Second-order bounds on the N–H midpoint density in isodiazene

Isodiazene, H₂NN, is planar (yz), with N–N′ in that order along the twofold axis z. It has N–H = 1.06 Å, N–N′ = 1.21 Å and ∠HNN′ = 125°. Ĥ is the Coulomb Hamiltonian of 10 electrons (6 more are frozen) in 9 orbitals: 4a₁² 1b₂² 5a₁² 1b₁² 2b₂² of Hartree–Fock (RHF) in cc-pVDZ, and the 4 virtual combinations closest to the STO-3G space. Its rounded integrals define a finite-basis problem, not the continuum one. Energies are in Eh, with totals counted from E(RHF) = −109.974 Eh. The Fock levels are 4a₁ −0.936 (52% on N), 1b₂ −0.730 (56% on N), 5a₁ −0.573 (83% on N′), 1b₁ −0.537 (75% on N), 2b₂ −0.346 (82% on N′), 2b₁ 0.255 (75% on N′), 6a₁ 0.460 (61% on H), 3b₂ 0.574 (52% on H) and 7a₁ 0.903 (52% on N′). Percentages are uncertified weights of orbitals on sets of like atoms and, below, of vectors in excitations i → a of the RHF determinant (only the largest are listed).

ψ is the lowest of 1408 ¹A₁ states (in C₂v), and A is the N–H midpoint density, the density of all electrons halfway between those nuclei, averaged over the 2 such bonds (in a₀⁻³). Operators are projected on these states. Enclose ⟨A⟩ in ψ with a width quadratic in the error of the trial states φ: configuration interaction truncated by excitation rank. A sharp floor under the second level may be used. Bounds are rounded outwards. Widths are taken from the printed bounds; other table entries, intermediate steps and diagnostics use unrounded values.

As exceptions, shares of the width and ratios quoted in the text come from the printed numbers. The bound s on the sine of φ's angle to ψ is rounded up.

The one-electron matrix of A has the rounded eigenvalues 0 (×7), 0.1115, 0.1294, and the frozen electrons add 0.0494. Filling the unrounded ones from either end with 5 pairs gives A₋ = 0.049 ≤ A ≤ A₊ = 0.532. The second ¹A₁ level (89% 2b₂² → 2b₁²), rounded down, is β = 0.215. A verified Cholesky factorization of Ĥ − β plus a rank-one term proves that only ψ lies below it (this step needs the whole matrix, and is not timed below). Let E and a be the means in φ, r = (Ĥ − E)φ, σ = ‖r‖ and f = (A − a)φ. By Temple and Eckart, the sine of φ's angle to ψ is at most s = σ/√(σ² + (β − E)²).

For x ⊥ φ, subtracting [Ĥ, |x⟩⟨φ| − |φ⟩⟨x|] from A leaves ⟨A⟩ unchanged since ψ is an eigenstate (the hypervirial theorem). In φ, the mean becomes a′ = a − 2⟨r, x⟩ and the spread ρ = ‖f − Kx‖, where K is Ĥ − E projected off φ. Splitting ψ along and across φ then puts ⟨A⟩ between a′ ∓ 2sρ + s²(A∓ − a′ ∓ 2σ‖x‖), and solving Kx ≈ f removes the term linear in s.

CISDTQ5 has E = −0.1009 and σ = 0.01529, so s = 0.01529/√(0.01529² + 0.3159²) ≈ 0.0484. It has a = 0.39244, ‖f‖ = 0.09709 and ⟨r, f⟩ = 7.26×10⁻⁷. On f, K has mean 1.1188 and root mean square 1.1498, so the best multiple is x = (1.1188/1.1498²) f = 0.846 f, with ρ = 0.09709×√(1 − (1.1188/1.1498)²) ≈ 0.0224. With x minimizing ρ among m vectors f, Kf, …:
m | ms | ρ | ‖x‖ | a′ | 2sρ | lower | upper
0 | – | 0.0971 | 0 | 0.39244 | 0.00939 | 0.382 | 0.403
1 | 20 | 0.0224 | 0.0822 | 0.39244 | 0.00216 | 0.3894 | 0.3950
2 | 39 | 0.0114 | 0.0892 | 0.39242 | 0.00110 | 0.3905 | 0.3939
4 | 66 | 0.00418 | 0.0932 | 0.39244 | 0.000404 | 0.3912 | 0.3932
8 | 100 | 0.000723 | 0.0946 | 0.39244 | 6.99×10⁻⁵ | 0.3915 | 0.3929
16 | 170 | 3.41×10⁻⁵ | 0.0947 | 0.39244 | 3.29×10⁻⁶ | 0.3916 | 0.3928

At m = 8 the bounds are 0.39244 − 6.99×10⁻⁵ − 0.00234×(0.3434 + 0.0029) and 0.39244 + 6.99×10⁻⁵ + 0.00234×(0.1396 + 0.0029). The two terms in ρ are then 10% of the width, against 89% at m = 0. The last x is 44% 1b₂ → 3b₂, 23% 4a₁ → 6a₁ and 13% 2b₂ → 3b₂, and its largest contributions to a′ − a are −1.6×10⁻⁶ (4a₁ 1b₂² 5a₁ 1b₁² → 2b₁² 6a₁ 3b₂² 7a₁), −1.1×10⁻⁶ (4a₁² 1b₂² 1b₁² → 2b₁² 6a₁² 3b₂²) and −7.0×10⁻⁷ (4a₁² 1b₂ 5a₁ 1b₁² → 2b₁² 6a₁² 3b₂ 7a₁).

Diagonalization gives 0.392434, from which these errors are counted. Each row uses the first m within 15% of its best width (before clipping to A's range), and the last column divides its width by 0.00286, the distance from RHF's 0.39529 to the uncertified true 0.39243 (A₋ or A₊ marks a bound no better than that):
φ | dimension | σ | s | error of a | of the last a′ | width at m = 0 | m used | lower | upper | relative width
RHF | 1 | 0.419 | 0.890 | 0.0029 | 0.00091 | 0.48 | 2 | A₋ | A₊ | 170
CISD | 73 | 0.135 | 0.399 | 0.00046 | 0.00011 | 0.24 | 4 | 0.329 | 0.424 | 33
CISDT | 289 | 0.115 | 0.347 | 0.00033 | 9.2×10⁻⁵ | 0.20 | 4 | 0.344 | 0.416 | 25
CISDTQ | 737 | 0.0246 | 0.0778 | 4.2×10⁻⁶ | 3.5×10⁻⁶ | 0.034 | 8 | 0.3902 | 0.3935 | 1.2
CISDTQ5 | 1144 | 0.0153 | 0.0484 | 8.6×10⁻⁶ | 1.3×10⁻⁶ | 0.021 | 8 | 0.3915 | 0.3929 | 0.49
CISDTQ56 | 1357 | 0.00198 | 0.00627 | −9.2×10⁻⁸ | 1.7×10⁻⁸ | 0.0025 | 16 | 0.392420 | 0.392441 | 0.0073

From CISD to CISDTQ56, s falls 64-fold, the plain width 96-fold and the corrected one 4500-fold. The RHF value, 0.3952933, is first excluded by CISDTQ, and CISDTQ56 proves that correlation in this space lowers ⟨A⟩ by 0.002852 to 0.002874 a₀⁻³. Of the uncertified shift, −0.00286, changes of occupation (chiefly 1b₁ −0.053, 2b₂ −0.025, 2b₁ +0.067, 6a₁ +0.025 and 3b₂ +0.034) supply −0.00165. The other −0.00121 is off-diagonal, A_pq times the density matrix, with its largest terms from 2b₂–3b₂ (2×0.0227×(−0.0775) ≈ −0.0035), 1b₂–3b₂ (2×0.0535×0.0226 ≈ 0.0024) and 4a₁–6a₁ (2×0.0435×0.0117 ≈ 0.0010).

Changing N–N′ from 1.21 Å, with new orbitals, CISDTQ56 gives:
N–N′ | RHF | range | s | m | ρ | a′ | lower | upper
1.10 Å | 0.3948 | [0.036, 0.537] | 0.0045 | 16 | 1.0×10⁻⁵ | 0.392022 | 0.3920147 | 0.3920247
1.30 Å | 0.3941 | [0.06, 0.528] | 0.0085 | 16 | 5.4×10⁻⁵ | 0.391461 | 0.391436 | 0.391472
1.50 Å | 0.3886 | [0.085, 0.522] | 0.017 | 16 | 0.00016 | 0.38733 | 0.38724 | 0.38738

So ⟨A⟩ is higher at 1.21 Å than at any other value shown.